Choosing moments to bound the energy of a seven-site cluster with 11 bonds in the Hubbard model

The seven sites have one orbital each, and the 11 bonds are 1–2–3–4–5–6, 1–3, 1–5, 1–6, 1–7, 3–7 and 5–7. The Hamiltonian is H = −t Σ hᵢⱼ + U Σ nᵢ↑nᵢ↓, where hᵢⱼ = Σσ (c†ᵢσ cⱼσ + h.c.) hops along a bond. Here t = 1 and U = 6, so energies are in units of t.

E₀ is the lowest energy of this finite lattice model with nine electrons. Which of 10 families of constraints raise a lower bound on it most cheaply?

Bounds are rounded outwards (lower ones down, upper ones up), and in the table of candidates, shares between 1.5% and 2% are rounded down. Unless stated otherwise, gaps and percentages come from the printed numbers.

The one-electron levels are −3.426, −1, −0.532, 0, 1, 1.708 and 2.250, so nine free electrons leave an open shell, with one in the orbital at 1, at a total of −8.92. With the interaction, the best determinant found gives E₀ ≤ 6.9013, and a Lanczos vector of spin 1/2 over 735 determinants gives E₀ ≤ 5.9489. Their difference, 0.9524, serves as the correlation energy.

A ground state chosen with total Sᶻ = ½ makes the matrix ⟨A†B⟩ positive semidefinite for A, B in any list of operators, and has ⟨A†(Σnᵢ − 9)⟩ = ⟨A†(Sᶻ − ½)⟩ = 0, so the least ⟨H⟩ under these conditions is a lower bound. The first list has 1, cᵢσ, nᵢ, nᵢ↑nᵢ↓, cᵢ↑cᵢ↓, the spins Sᵢ and their adjoints. Averaging over the symmetry (2↔6, 3↔5) leaves 178 unknown moments, and the bound is 3.1383. No state has the optimal moments found. They make site 1 empty, single and double with probabilities p₀ = 0.000, p₁ = 1.000 and p₂ = 0.000, for which Cauchy–Schwarz limits √(⟨h₁₂⟩² + ⟨h₁₃⟩² + ⟨h₁₅⟩² + ⟨h₁₆⟩² + ⟨h₁₇⟩²) to √(8p₁)(√p₀ + √p₂) = 0.00, yet they have √(1.087² + 0.547² + 0.547² + 1.087² + 0.734²) = 1.87.

At site 7 the equations of motion are
  [c₇↑, H] = −c₁↑ − c₃↑ − c₅↑ + 6n₇↓c₇↑,
  [n₇↓c₇↑, H] = 6n₇↓c₇↑ − (n₇↓c₁↑ − S⁻₇c₁↓ + c†₁↓c₇↑c₇↓) − (n₇↓c₃↑ − S⁻₇c₃↓ + c†₃↓c₇↑c₇↓) − (n₇↓c₅↑ − S⁻₇c₅↓ + c†₅↓c₇↑c₇↓).
They suggest some of these 10 candidates, each taken together with adjoints, spin-rotated images and i ↔ j:
- Hubbard operators: nᵢ↓cᵢ↑ on the 7 sites
- bond hops: c†ᵢσ cⱼσ′ on the 11 bonds
- bond pairs: cᵢσ cⱼσ′ on the 11 bonds
- spin-dressed electrons: Sᶻᵢcⱼ↑ + S⁻ᵢcⱼ↓ on the 11 bonds
- charge-dressed electrons: nᵢcⱼ↑ on the 11 bonds
- spin-3/2 operators: S⁺ᵢcⱼ↓ on the 11 bonds
- spin twists: Sᵢ×Sⱼ on the 11 bonds
- distant spin dressings: Sᶻᵢcₖ↑ + S⁻ᵢcₖ↓ on the 10 pairs i, k two bonds apart
- two-site density matrices: ρ ⪰ 0 on the 11 bonds
- three-site density matrices: ρ ⪰ 0 on the 20 connected triples

Each round tries every candidate left. The table gives the share of the remaining gap that it closes, and in brackets the moments that it adds. Of those that close at least 2% and a third of the round's largest share, the best per added moment is kept. A row ends when its family is kept, and too large means over 3500 moments. We stop after six rounds. Figures for sets whose bounds aren't printed use unrounded values.

candidate | round 1 | round 2 | round 3 | round 4 | round 5 | round 6
Hubbard operators | 70% (74)
bond hops | 61% (479) | 10% (455) | 5% (351) | 3% (289) | 3% (225) | 3% (187)
bond pairs | 19% (255) | 0% (231) | 0% (187) | 0% (187) | <0.1% (155) | 0% (139)
spin-dressed electrons | 0% (382) | 60% (446)
charge-dressed electrons | 14% (346) | 30% (398) | 24% (623) | 19% (800)
spin-3/2 operators | 0% (572) | 3% (642) | 12% (624) | 10% (651) | 13% (808)
spin twists | 0% (98) | 0% (98) | <0.1% (82) | <0.1% (60) | 0% (60) | 0% (60)
distant spin dressings | 0% (333) | 26% (387) | 43% (695)
two-site density matrices | 24% (36) | 6% (0) | 1.5% (0) | 0.3% (0) | <0.1% (0) | 0% (0)
three-site density matrices | 66% (1778) | 46% (1704) | 28% (1416) | 17% (1304) | 13% (1076) | too large

round | added | moments | largest block | seconds for the kept set | E₀ ≥ | gap/correlation energy
1 | Hubbard operators | 252 | 14 | 0.08 | 5.0962 | 90%
2 | spin-dressed electrons | 698 | 22 | 0.5 | 5.6098 | 36%
3 | distant spin dressings | 1393 | 34 | 2.5 | 5.7572 | 20%
4 | charge-dressed electrons | 2193 | 46 | 6.8 | 5.7931 | 16%
5 | spin-3/2 operators | 3001 | 58 | 24 | 5.8126 | 14%
6 | bond hops | 3188 | 58 | 29 | 5.8166 | 14%

The spin-dressed electrons work together with the Hubbard operators: they raise the bound by under 0.001 in round 1, but by 0.5136 in round 2. Once the Hubbard operators are in, the gain from three-site density matrices falls from 1.868 to 0.390. Leaving one family out of the final set multiplies its gap by 4.6 (Hubbard operators), 2.8 (spin-dressed electrons), 1.71 (distant spin dressings), 1.27 (charge-dressed electrons), 1.14 (spin-3/2 operators) and 1.03 (bond hops).

Here are some uncertified moments of the optima found, beside the symmetry-averaged trial state's. Spin correlations are left out where the energy needn't fix them yet.

moment | round 1 | round 2 | round 6 | trial state
⟨n₁⟩ | 1.253 | 1.239 | 1.227 | 1.218
⟨n₂⟩ | 1.280 | 1.249 | 1.250 | 1.246
⟨n₃⟩ | 1.304 | 1.301 | 1.314 | 1.323
⟨n₄⟩ | 1.379 | 1.340 | 1.347 | 1.346
⟨n₇⟩ | 1.201 | 1.321 | 1.299 | 1.298
⟨n₁↑n₁↓⟩ | 0.263 | 0.282 | 0.275 | 0.277
⟨n₂↑n₂↓⟩ | 0.288 | 0.259 | 0.260 | 0.257
⟨n₃↑n₃↓⟩ | 0.316 | 0.332 | 0.344 | 0.357
⟨n₄↑n₄↓⟩ | 0.393 | 0.357 | 0.366 | 0.368
⟨n₇↑n₇↓⟩ | 0.216 | 0.336 | 0.315 | 0.315
⟨h₁₂⟩ | 0.747 | 0.751 | 0.719 | 0.724
⟨h₁₃⟩ | 0.384 | 0.427 | 0.434 | 0.457
⟨h₁₇⟩ | 0.563 | 0.562 | 0.621 | 0.658
⟨h₂₃⟩ | 0.742 | 0.641 | 0.624 | 0.595
⟨h₃₄⟩ | 0.910 | 0.914 | 0.905 | 0.916
⟨S₁·S₂⟩ | – | −0.133 | −0.126 | −0.137
⟨S₁·S₃⟩ | – | −0.014 | −0.026 | −0.023
⟨S₁·S₇⟩ | – | −0.009 | −0.032 | −0.025
⟨S₂·S₃⟩ | – | −0.047 | −0.020 | 0.003

The mean occupations per one-electron orbital, each rounded on its own, are:

level | round 1 | round 2 | round 6 | trial state
−3.426 | 1.997 | 1.953 | 1.951 | 1.939
−1.000 | 1.981 | 1.899 | 1.888 | 1.891
−0.532 | 1.913 | 1.814 | 1.786 | 1.775
0.000 | 1.395 | 1.720 | 1.682 | 1.700
1.000 | 0.878 | 0.927 | 0.963 | 1.033
1.708 | 0.564 | 0.464 | 0.461 | 0.415
2.250 | 0.272 | 0.223 | 0.268 | 0.248

With the multipliers checked in interval arithmetic, the families kept give 5.8166 ≤ E₀ ≤ 5.9489. For other values of U, here is the bracket with the first list and Hubbard operators, and the share of it that one more family closes. Families that would need 1800 moments or more in the original model are left out.

U | −8 | −2 | 1 | 2 | 4 | 8 | 16
E₀ ≤ | −36.495 | −15.085 | −6.084 | −3.425 | 1.453 | 10.249 | 26.756
E₀ ≥ | −37.743 | −15.381 | −6.156 | −3.662 | 0.866 | 9.220 | 25.429
bond hops | 6% | 21% | 16% | 14% | 10% | 10% | 11%
bond pairs | 0% | 0% | 0% | 0% | 0% | 0% | 0%
spin-dressed electrons | 12% | 32% | 49% | 52% | 56% | 62% | 65%
charge-dressed electrons | 32% | 44% | 28% | 26% | 27% | 32% | 36%
spin-3/2 operators | 2% | 2% | 7% | 6% | 4% | 2% | 1%
spin twists | 0% | 0% | 0% | 0% | 0% | 0% | 0%
distant spin dressings | 5% | 16% | 37% | 35% | 27% | 25% | 22%
two-site density matrices | 12% | 6% | 4% | 3% | 3% | 8% | 13%